Choosing N-representability conditions beyond P, Q and G: 9 electrons in 8 orbitals of the radical [BeH][As]Cl

The radical AsBeClH (SMILES [BeH][As]Cl). It lies in the xy plane. Bond lengths in Å: As–Cl 2.18. We keep 9 electrons in 8 localized ROHF/def2-SVP orbitals of the doublet, and freeze the other 46. Filled in the mean field: 1 = σ(As–Cl), 2 = sp(As), 3 = pz(Cl), 4 = p(Cl). Half filled: 5 = pz(As). Empty: 6 = pz(Be), 7 = σ*(As–Cl), 8 = outer σ(As–Cl). Outer orbitals lie beyond the valence shells.

H = Σ h_pq E_pq + ½ Σ (pq|rs)(E_pq E_rs − δ_qr E_ps), where E_pq = a_p†a_q + b_p†b_q, and a and b annihilate up and down electrons. Our bounds are for this finite model, defined by these rounded integrals, with h_pq = h_qp, (pq|rs) = (qp|rs) = (rs|pq) and all others zero. Repulsion integrals under 10 were replaced by their mean field. All energies are in millihartree.
h11 = −3765, h22 = −2765, h33 = −3337, h44 = −3335, h55 = −2457, h66 = −1481, h77 = −2782, h88 = −2143, h12 = −171, h14 = −22, h17 = 273, h18 = 168, h24 = −36, h27 = −262, h28 = −85, h35 = 114, h36 = 35, h48 = 24, h56 = 253, h78 = 172
(11|11) = 557, (11|22) = 290, (11|33) = 434, (11|44) = 434, (11|55) = 286, (11|66) = 184, (11|77) = 407, (11|88) = 363, (22|22) = 482, (22|33) = 215, (22|44) = 209, (22|55) = 355, (22|66) = 207, (22|77) = 343, (22|88) = 319, (33|33) = 502, (33|44) = 457, (33|55) = 233, (33|66) = 154, (33|77) = 328, (33|88) = 321, (44|44) = 524, (44|55) = 220, (44|66) = 153, (44|77) = 326, (44|88) = 315, (55|55) = 360, (55|66) = 233, (55|77) = 311, (55|88) = 297, (66|66) = 352, (66|77) = 198, (66|88) = 190, (77|77) = 375, (77|88) = 333, (88|88) = 324
(12|12) = 14, (13|13) = 39, (14|14) = 36, (17|17) = 89, (18|18) = 42, (25|25) = 54, (26|26) = 11, (27|27) = 48, (28|28) = 26, (34|34) = 28, (35|35) = 22, (37|37) = 13, (38|38) = 24, (47|47) = 13, (48|48) = 13, (56|56) = 28, (57|57) = 17, (58|58) = 28, (78|78) = 28
(11|12) = 28, (11|17) = −67, (11|18) = −77, (11|27) = 54, (11|35) = −19, (11|48) = −12, (11|56) = −35, (11|78) = −27, (22|14) = 10, (22|17) = 67, (22|18) = −26, (22|28) = 46, (22|35) = 33, (22|36) = −13, (22|56) = −57, (22|78) = 21, (33|12) = 11, (33|17) = −95, (33|27) = 39, (33|35) = −58, (33|56) = −25, (33|78) = −45, (44|12) = 10, (44|17) = −102, (44|27) = 38, (44|35) = −51, (44|56) = −21, (44|78) = −46, (55|17) = 46, (55|18) = −21, (55|28) = 43, (55|35) = 30, (55|36) = −10, (55|56) = −40, (55|78) = 11, (66|17) = 24, (66|28) = 12, (66|35) = 16, (66|56) = 37, (66|78) = 10, (77|12) = 14, (77|18) = −39, (77|27) = 21, (77|28) = 17, (77|56) = −39, (88|18) = −24, (88|27) = 15, (88|28) = 19, (88|56) = −37, (88|78) = −12
(12|18) = −12, (12|27) = 23, (13|25) = 10, (13|37) = −15, (13|38) = 19, (13|57) = 12, (14|47) = −17, (17|28) = 11, (17|35) = 33, (17|78) = 13, (18|27) = −14, (23|25) = 10, (25|26) = −23, (25|58) = 31, (25|68) = −12, (26|58) = −14, (27|78) = −16, (28|56) = −13, (35|78) = 12

How cheaply can we bound the energy E of the lowest doublet to within 0.5? The variational 2-RDM (two-electron reduced density matrix) lower bound, or bootstrap, is a semidefinite program. Its unknowns are the one- and two-body moments (expectation values), and it minimizes ⟨H⟩ under conditions that the true state meets. The moments that it finds, the minimizer, need not be those of any state. They can be taken real, and averaged over spin rotations and the changes of orbitals' signs that leave H unchanged. For an open shell, averaging over rotations makes the program smaller but the bound weaker. We start with the sum rules ⟨N⟩ = 9, ⟨E_pq N⟩ = 9⟨E_pq⟩ and ⟨S²⟩ = ¾, and with ⟨O†O⟩ ≥ 0 for every O that removes two electrons (the P condition), adds two (Q) or moves one (G). At each step we try further conditions, going on to larger ones, up to a limit, if none gains much. We shortlist them by their results, and from that list keep the cheapest that meets the target, or else the cheapest that gains at least two thirds as much as the best.

For orbital 1, say, α1 = a1†a1, β1 = b1†b1, α1′ = 1 − α1, n1 = E11, m1 = 2 − n1, S1 is its spin, and z1, s1 and d1 project on zero, single and double occupation. A configuration lists the number of electrons in each orbital. The upper bound comes from a trial state, here the lowest doublet eigenvector, at −16778.80. Its main configurations, with their weights rounded down, are 22221000 98.3%, 02221020 0.52%, 12122010 0.28%, 20221020 0.22%, 21221001 0.15%, 22122000 0.08%. Numbers are computed in floating point unless they are called proved. Proved bounds are rounded outwards. Unproved energies and gains can be off by 1 in their last digit, as we round them so that they add up. Working uses the printed numbers, an expectation value given without working uses the unrounded moments, and a 0 may be a small number rounded.

Step 1. P, Q and G give −16784.07, which leaves a gap of 5.27. We show a few of the moments, rounded, in units of 10⁻⁴. We mostly pick ones that differ a lot from the trial state's, or that a test below depends on.
moment | meaning | trial state | minimizer
d8 | outer σ(As–Cl) doubly occupied | 7 | 32
z2 | sp(As) empty | 35 | 59
S3·S5 | spin correlation of pz(Cl) and pz(As) | 0 | −26
S5·S7 | spin correlation of pz(As) and σ*(As–Cl) | 0 | 31
S5·S8 | spin correlation of pz(As) and outer σ(As–Cl) | −10 | −36
E82 | an electron from sp(As) to outer σ(As–Cl) | −73 | −91
E81² | a pair from σ(As–Cl) to outer σ(As–Cl) | −347 | −652
Against the trial state, the minimizer changes the terms of H that move no electrons by +6.2. Among the others, it saves most on moving an electron from sp(As) to outer σ(As–Cl) (−2.7), then a pair from σ(As–Cl) to outer σ(As–Cl) (−1.3), then a pair from pz(Cl) to outer σ(As–Cl) (−1.3).

Erdahl's T1 condition is ⟨O†O + OO†⟩ ≥ 0 for any sum O of products of three annihilators. The three-body terms cancel. T2 is like T1, but for products of a creator followed by two annihilators. The negative eigenvalues of the whole T1 matrix, over spin orbitals, add up to −1088 in those units, with most weight on products of the orbitals 358 (10%), 138 (8%), 258 (7%) and 136 (5%). Those of T2 add up to −5420, led by 2†25 (3%), 8†58 (3%), 2†28 (2%) and 8†28 (2%).

To find the numbered tests, we scan thousands of simple inequalities at the minimizer, and pick a few that it breaks, favouring short ones with a large estimated gain.

(1) Let T = S2 + S5 + S8, the spin of sp(As), pz(As) and outer σ(As–Cl), and X = s5 − s2 − s8. If just 5 is singly occupied, X = 1 and a spin is left over, so T² ≥ ¾. Otherwise X ≤ 0. So T² ≥ ¾X.
⟨T² − ¾X⟩ = ⟨(3/2) s2 + (3/2) s8 + 2 S2·S5 + 2 S2·S8 + 2 S5·S8⟩ = (3/2)(9) + (3/2)(9) + 2(−21) + 2(0) + 2(−36) = −87, which is impossible. The trial state gives 58. Mixing in 87/145 ≈ 60% of the trial state would repair it, so alone it can close at most that much of the gap.

(2) The spin of pz(As) can couple to outer σ(As–Cl) only while that holds one electron, and S5·S8 is −¾ in a singlet and ¼ in a triplet. So S5·S8 ≥ −¾ s8.
⟨¾ s8 + S5·S8⟩ = ¾(9) + (−36) = −29.25, which is impossible. The trial state gives 10. So alone it can close at most 29.25/39.25 ≈ 75% of the gap.

T2′ extends T2 by letting each of its two squares add its own single annihilators, on any of the same orbitals, to O. Braces limit O to some orbitals. Three sets in braces give the orbitals for each of O's three factors. Doublet or quartet limits O to that spin. We can ask that a few orbitals have a positive reduced density matrix, with only the electron numbers and spins that the other orbitals can complete. Its higher moments are new unknowns, shared with any other condition on those orbitals.
A condition's cost is its number of Lagrange multipliers: one for an equation or inequality, and r(r + 1)/2 for each spin block with r rows, which makes 6304 for P, Q and G. Its least eigenvalue is that of its matrix at the current minimizer, in the moments' units, with a row for each distinct product of operators. Its gain is the rise in the bound when we add it and solve again. A density matrix has a row for each allowed state. Higher moments are chosen to make the least eigenvalue as large as possible, even where kept conditions share them.
To search for good orbitals for a type of condition, we estimate the gains of many choices, solve with up to three of the most promising, and list the best. Other candidates may just take the orbitals of a numbered test. In all we solve with 14 conditions, and list 9.
condition | cost | least eigenvalue | gain
(2) alone | 1 | – | 0.38
(1) alone | 1 | – | 0.30
(2) for every choice of orbitals | 56 | – | 0.44
density matrix of {2,5,8} | 105 | −2.1 | 1.01
(1) for every choice of orbitals | 168 | – | 0.36
T1 on {5,7}{7,8}{1,2,5,8} | 281 | −23 | 0.30
T2′ on {2,8}†{2,5,6}{2,6,8} | 744 | −36 | 1.55
T1 on {2,3,5,6,8} | 875 | −19 | 0.50
doublet T2 on {2,5,6,8}†{2,8}{5,6,8} | 990 | −36 | 0.99
We keep T2′ on {2,8}†{2,5,6}{2,6,8}, and the gap falls to 3.72.

Step 2.
moment | meaning | trial state | minimizer
m1m2 | holes in σ(As–Cl) times holes in sp(As) | 12 | 95
m2m3 | holes in sp(As) times holes in pz(Cl) | 2 | 78
m2n7 | holes in sp(As) times electrons in σ*(As–Cl) | 110 | 219
n7n8 | electrons in σ*(As–Cl) times electrons in outer σ(As–Cl) | 8 | 84
E81E72 | electrons from σ(As–Cl) to outer σ(As–Cl) and from sp(As) to σ*(As–Cl) | 482 | 879

The negative eigenvalues of T1 add up to −709, led by 138 (7%), 127 (6%), 258 (6%) and 358 (5%). Those of T2 add up to −3361, led by 3†27 (2%), 1†27 (2%), 7†18 (2%) and 2†25 (2%).

(3) An odd number of electrons in σ(As–Cl), sp(As) and σ*(As–Cl) leaves a net spin. With Y = m1 + m2 − n7 − 1 and T = S1 + S2 + S7, Y + 2Tz is odd, so its square is at least 1, and averaging over rotations gives 3Y² + 4T² ≥ 3.
⟨Y²⟩ = ⟨1 − m1 − m2 + 3 n7 + 2 z1 + 2 z2 + 2 d7 + 2 m1m2 − 2 m1n7 − 2 m2n7⟩ = 10000 − 182 − 137 + 3(236) + 2(63) + 2(51) + 2(93) + 2(95) − 2(307) − 2(219) = 9941
⟨T²⟩ = ⟨¾ s1 + ¾ s2 + ¾ s7 + 2 S1·S2 + 2 S1·S7 + 2 S2·S7⟩ = ¾(57) + ¾(35) + ¾(49) + 2(1) + 2(−31) + 2(−17) = 11.75
⟨3Y² + 4T² − 3⟩ = 3(9941) + 4(11.75) − 30000 = −130, which is impossible. The trial state gives 74. So alone it can close at most 130/204 ≈ 64% of the gap.

(4) This tests the amplitude for moving a pair from σ(As–Cl) to σ*(As–Cl) with the T2 operators u = b7†a1a8, v = b8†a1a7 and w = b1†a7a8, writing (u,v) for ⟨u†v + vu†⟩.
(u,u) = ⟨α1β7′α8 + α1′β7α8′⟩ = ⟨½ n8 + ¼ m1n7 − ¼ m1n8 − ¼ n7n8 + ⅓ S1·S7 + ⅓ S1·S8 + ⅓ S7·S8⟩ = ½(69) + ¼(307) − ¼(85) − ¼(84) + ⅓(−31) + ⅓(−13) + ⅓(0) ≈ 54
(v,v) = ⟨α1α7β8′ + α1′α7′β8⟩ = ⟨½ n7 − ¼ m1n7 + ¼ m1n8 − ¼ n7n8 + ⅓ S1·S7 + ⅓ S1·S8 + ⅓ S7·S8⟩ = ½(236) − ¼(307) + ¼(85) − ¼(84) + ⅓(−31) + ⅓(−13) + ⅓(0) ≈ 26.8
(w,w) = ⟨β1′α7α8 + β1α7′α8′⟩ = ⟨1 − ½ m1 − ½ n7 − ½ n8 + ¼ m1n7 + ¼ m1n8 + ¼ n7n8 + ⅓ S1·S7 + ⅓ S1·S8 + ⅓ S7·S8⟩ = 10000 − ½(182) − ½(236) − ½(69) + ¼(307) + ¼(85) + ¼(84) + ⅓(−31) + ⅓(−13) + ⅓(0) ≈ 9861
(u,v) = ⟨−a8†b8†b7a7⟩ = ⟨−½ E87²⟩ = −½(62) = −31
(u,w) = ⟨−a7†b7†b1a1⟩ = ⟨−½ E71²⟩ = −½(−1460) = 730
(v,w) = ⟨a8†b8†b1a1⟩ = ⟨½ E81²⟩ = ½(−502) = −251
For O = 16u + 8v − w, (O,O) = 256(54) + 64(26.8) + 9861 + 256(−31) − 32(730) − 16(−251) ≈ −1880, which is impossible. The trial state gives 3685.

We solve with 21 conditions, and list 12. From a long list like this one we also drop some at random, but never the best of all.
condition | cost | least eigenvalue | gain
(3) alone | 1 | – | 0.02
(3) for every choice of orbitals | 56 | – | 0.03
T2 on {1,7,8}†{1,7}{7,8} | 276 | −7.3 | 0.06
(4) for every choice of orbitals | 336 | – | 0.04
T2′ on {1,7,8}†{1,8}{2,7,8} | 981 | −9.9 | 0.22
quartet T2 on {1,7,8}†{1,3,5,7,8}{2,3,5,7,8} | 1035 | −11 | 0.24
doublet T2 on {3,5,6}†{1,2,7,8}{1,2,7,8} | 1176 | −23 | 0.22
T2 on {1,2,7,8}†{7,8}{1,2,8} | 1200 | −12 | 0.37
T1 on {1,2,7}{2,7,8}{1,3,5,8} | 1217 | −23 | 0.45
T1 on {1,2,5,6,7,8} | 2695 | −20 | 0.74
doublet T2 on {1,2,3,5,7}†{1,2,5}{1,2,5,7} | 2850 | −24 | 0.31
T2′ on {1,2,7,8} | 2928 | −28 | 0.64
We keep T1 on {1,2,5,6,7,8}, and the gap falls to 2.98.

Step 3.
moment | meaning | trial state | minimizer
m2m3 | holes in sp(As) times holes in pz(Cl) | 2 | 65
m2n7 | holes in sp(As) times electrons in σ*(As–Cl) | 110 | 194
S3·S5 | spin correlation of pz(Cl) and pz(As) | 0 | −17
E71E53 | electrons from σ(As–Cl) to σ*(As–Cl) and from pz(Cl) to pz(As) | −745 | −913
E81E72 | electrons from σ(As–Cl) to outer σ(As–Cl) and from sp(As) to σ*(As–Cl) | 482 | 739

The negative eigenvalues of T1 add up to −357, led by 138 (11%), 358 (8%), 378 (8%) and 356 (6%). Those of T2 add up to −2316, led by 3†25 (2%), 7†38 (2%), 3†27 (2%) and 2†38 (2%).

We solve with 14 conditions, and list 8.
condition | cost | least eigenvalue | gain
doublet T2 on {1,7,8}†{3,5}{1,7,8} | 666 | −10 | 0.08
quartet T2 on {2,5,7,8}†{2,5,6,8}{3,5,6,8} | 820 | −4.1 | 0.13
density matrix of {1,2,7,8} | 944 | −0.25 | 0.76
T2 on {1,2,3,5,7,8}†{5,8}{2,3,5} | 2676 | −10 | 0.11
T2′ on {1,2,7,8} | 2928 | −9.8 | 0.25
quartet T2 on {1,2,5,7,8}†{1,3,5,6,7,8}{2,3,5,6,7,8} | 5565 | −12 | 0.62
T1 on {1,2,3,5,6,7,8} | 6958 | −18 | 0.48
doublet T2 on {1,2,3,5,7}†{1,2,3,5}{1,2,3,5,7} | 7260 | −29 | 0.42
We keep the density matrix of {1,2,7,8}, and the gap falls to 2.22.

Step 4.
moment | meaning | trial state | minimizer
m2m3 | holes in sp(As) times holes in pz(Cl) | 2 | 68
S3·S5 | spin correlation of pz(Cl) and pz(As) | 0 | −14
S5·S7 | spin correlation of pz(As) and σ*(As–Cl) | 0 | 14
E71E53 | electrons from σ(As–Cl) to σ*(As–Cl) and from pz(Cl) to pz(As) | −745 | −853
E81E72 | electrons from σ(As–Cl) to outer σ(As–Cl) and from sp(As) to σ*(As–Cl) | 482 | 707
Against the trial state, the minimizer changes the terms of H that move no electrons by +3.48. Among the others, it saves most on moving two electrons from σ(As–Cl) and sp(As) to σ*(As–Cl) and outer σ(As–Cl) (−0.72), then two electrons from σ(As–Cl) and pz(Cl) to pz(As) and σ*(As–Cl) (−0.71), then a pair from sp(As) to σ*(As–Cl) (−0.63).

The negative eigenvalues of T1 add up to −301, led by 378 (14%), 358 (7%), 138 (7%) and 356 (6%). Those of T2 add up to −1752, led by 2†37 (3%), 3†25 (3%), 2†38 (2%) and 8†26 (2%).

We solve with 9 conditions, and list 8.
condition | cost | least eigenvalue | gain
density matrices of {2,3,5,6} and {2,5,6,8} | 1888 | −0.22 | 0.47
T2′ on {1,2,3,5}†{2,5}{2,3,5,7} | 1921 | −14 | 0.07
quartet T2 on {1,2,5,7,8}†{1,3,5,6,7,8}{2,3,5,6,7,8} | 5565 | −7.8 | 0.44
quartet T2 on {1,2,3,7,8}†{1,3,5,6,7,8}{2,3,5,6,7,8} | 5565 | −8.1 | 0.34
doublet T2 on {1,2,3,5,7}†{1,2,3,5}{1,2,3,7} | 6670 | −22 | 0.28
quartet T2 on {1,2,3,4,5,6,7,8}†{1,3,5,6,7,8}{2,3,5,6,7,8} | 14196 | −10 | 0.60
all of T1 | 15792 | −16 | 0.55
T2′ on {1,2,3,5,7}†{1,2,3,5}{1,2,3,6,7} | 16513 | −29 | 0.39
We keep the density matrices of {2,3,5,6} and {2,5,6,8}, and the gap falls to 1.75.

Step 5.
moment | meaning | trial state | minimizer
n7 | electrons in σ*(As–Cl) | 204 | 234
m2m3 | holes in sp(As) times holes in pz(Cl) | 2 | 43
S5·S7 | spin correlation of pz(As) and σ*(As–Cl) | 0 | 14
E72² | a pair from sp(As) to σ*(As–Cl) | −954 | −1064
E81E72 | electrons from σ(As–Cl) to outer σ(As–Cl) and from sp(As) to σ*(As–Cl) | 482 | 748

The negative eigenvalues of T1 add up to −179, led by 378 (15%), 138 (7%), 377 (7%) and 358 (6%). Those of T2 add up to −1183, led by 2†37 (3%), 7†16 (3%), 3†25 (2%) and 2†25 (2%).

We solve with 8 conditions, and list 6.
condition | cost | least eigenvalue | gain
T1 on {1,2,3,5,7,8} | 2695 | −10 | 0.12
T2′ on {1,2,3,5}†{1,2,7}{1,2,3,5,7} | 5131 | −13 | 0.10
quartet T2 on {1,2,3,4,5,6,7,8}†{1,3,5,6,7,8}{2,3,5,6,7,8} | 14196 | −8.8 | 0.32
quartet T2 on {1,2,4,5,6,8}†{1,3,4,5,6,7,8}{2,3,4,5,6,7,8} | 14196 | −4.9 | 0.22
all of T1 | 15792 | −12 | 0.35
T2′ on {1,2,5,6,7,8} | 30201 | −16 | 0.92
We keep T2′ on {1,2,5,6,7,8}, and the gap falls to 0.83.

Step 6.
moment | meaning | trial state | minimizer
n7 | electrons in σ*(As–Cl) | 204 | 221
n7n8 | electrons in σ*(As–Cl) times electrons in outer σ(As–Cl) | 8 | 27
S3·S5 | spin correlation of pz(Cl) and pz(As) | 0 | −5
E83² | a pair from pz(Cl) to outer σ(As–Cl) | −245 | −417
E71E53 | electrons from σ(As–Cl) to σ*(As–Cl) and from pz(Cl) to pz(As) | −745 | −819

The negative eigenvalues of T1 add up to −51, led by 378 (19%), 557 (11%), 158 (7%) and 177 (5%). Those of T2 add up to −371, led by 3†37 (4%), 3†13 (3%), 2†46 (3%) and 1†37 (3%).

condition | cost | least eigenvalue | gain
density matrices of all pairs | 420 | −0.27 | 0.00
all of T1 | 15792 | −4.9 | 0.06
quartet T2 | 25200 | −3.6 | 0.09
doublet T2 on {1,2,3,4,5,7,8}†{1,2,5,6,7}{1,2,3,6,7,8} | 47586 | −7.3 | 0.16
We keep doublet T2 on {1,2,3,4,5,7,8}†{1,2,5,6,7}{1,2,3,6,7,8}, and the gap falls to 0.67.

Step 7.
moment | meaning | trial state | minimizer
m2 | holes in sp(As) | 101 | 112
n7 | electrons in σ*(As–Cl) | 204 | 216
s5 | pz(As) singly occupied | 9949 | 9940
E83² | a pair from pz(Cl) to outer σ(As–Cl) | −245 | −372
E71E53 | electrons from σ(As–Cl) to σ*(As–Cl) and from pz(Cl) to pz(As) | −745 | −789
Against the trial state, the minimizer changes the terms of H that move no electrons by +1.38. Among the others, it saves most on moving a pair from pz(Cl) to outer σ(As–Cl) (−0.31), then two electrons from σ(As–Cl) and pz(Cl) to pz(As) and σ*(As–Cl) (−0.29), then an electron from sp(As) to outer σ(As–Cl) (−0.18).

The negative eigenvalues of T2 add up to −147, led by 2†46 (5%), 1†46 (5%), 5†46 (3%) and 4†47 (3%).

We solve with 5 conditions, and list 4.
condition | cost | least eigenvalue | gain
density matrix of {2,4,5,6} | 944 | −0.05 | 0.03
quartet T2 | 25200 | −1.4 | 0.02
T2′ on {1,2,3,4,5,6}†{2,3,4,5}{1,2,3,4,6,7} | 36762 | −3.5 | 0.04
doublet T2 on {1,2,3,4,5,6}†{1,2,4,5,6,7}{1,2,3,4,5,6,7} | 41616 | −2.2 | 0.02
We keep the density matrix of {2,4,5,6}, and the gap falls to 0.64.

In one more step we solve with 5 conditions, but the one that we would keep narrows the gap by only 6%. We stop without it.

These seven additions cost 85002, and fall short of the target. Leaving out each addition in turn would lose 0.00, 0.00, 0.05, 0.04, 0.39, 0.15 and 0.03. For comparison, P, Q and G would leave 2.92 with all of T1 at a cost of 15792, or 0.10 with all of T2′ at a cost of 164856.

For the member of the multiplet with Sz = S, which S₊ annihilates, instead of the average over rotations, P, Q and G alone would cost 18200 and leave an energy gap of 3.10.

For the conditions that we kept, the Lagrange multipliers write H as a constant plus terms with nonnegative expectation values (a sum-of-squares certificate, too long to print). Rounding them and the trial state, checking in exact arithmetic and rounding the result outwards proves −16779.45 ≤ E ≤ −16778.79.
Evaluating the certificate in the trial state shows where the remaining gap is, rounded so as to add up: 0.04 in P, 0.06 in Q, 0.10 in G, 0.02 in the density matrix of {1,2,7,8}, 0.04 in the density matrices of {2,3,5,6} and {2,5,6,8}, 0.20 in T2′ on {1,2,5,6,7,8}, 0.16 in doublet T2 on {1,2,3,4,5,7,8}†{1,2,5,6,7}{1,2,3,6,7,8} and 0.02 in the density matrix of {2,4,5,6}. The other conditions have under 0.01 each.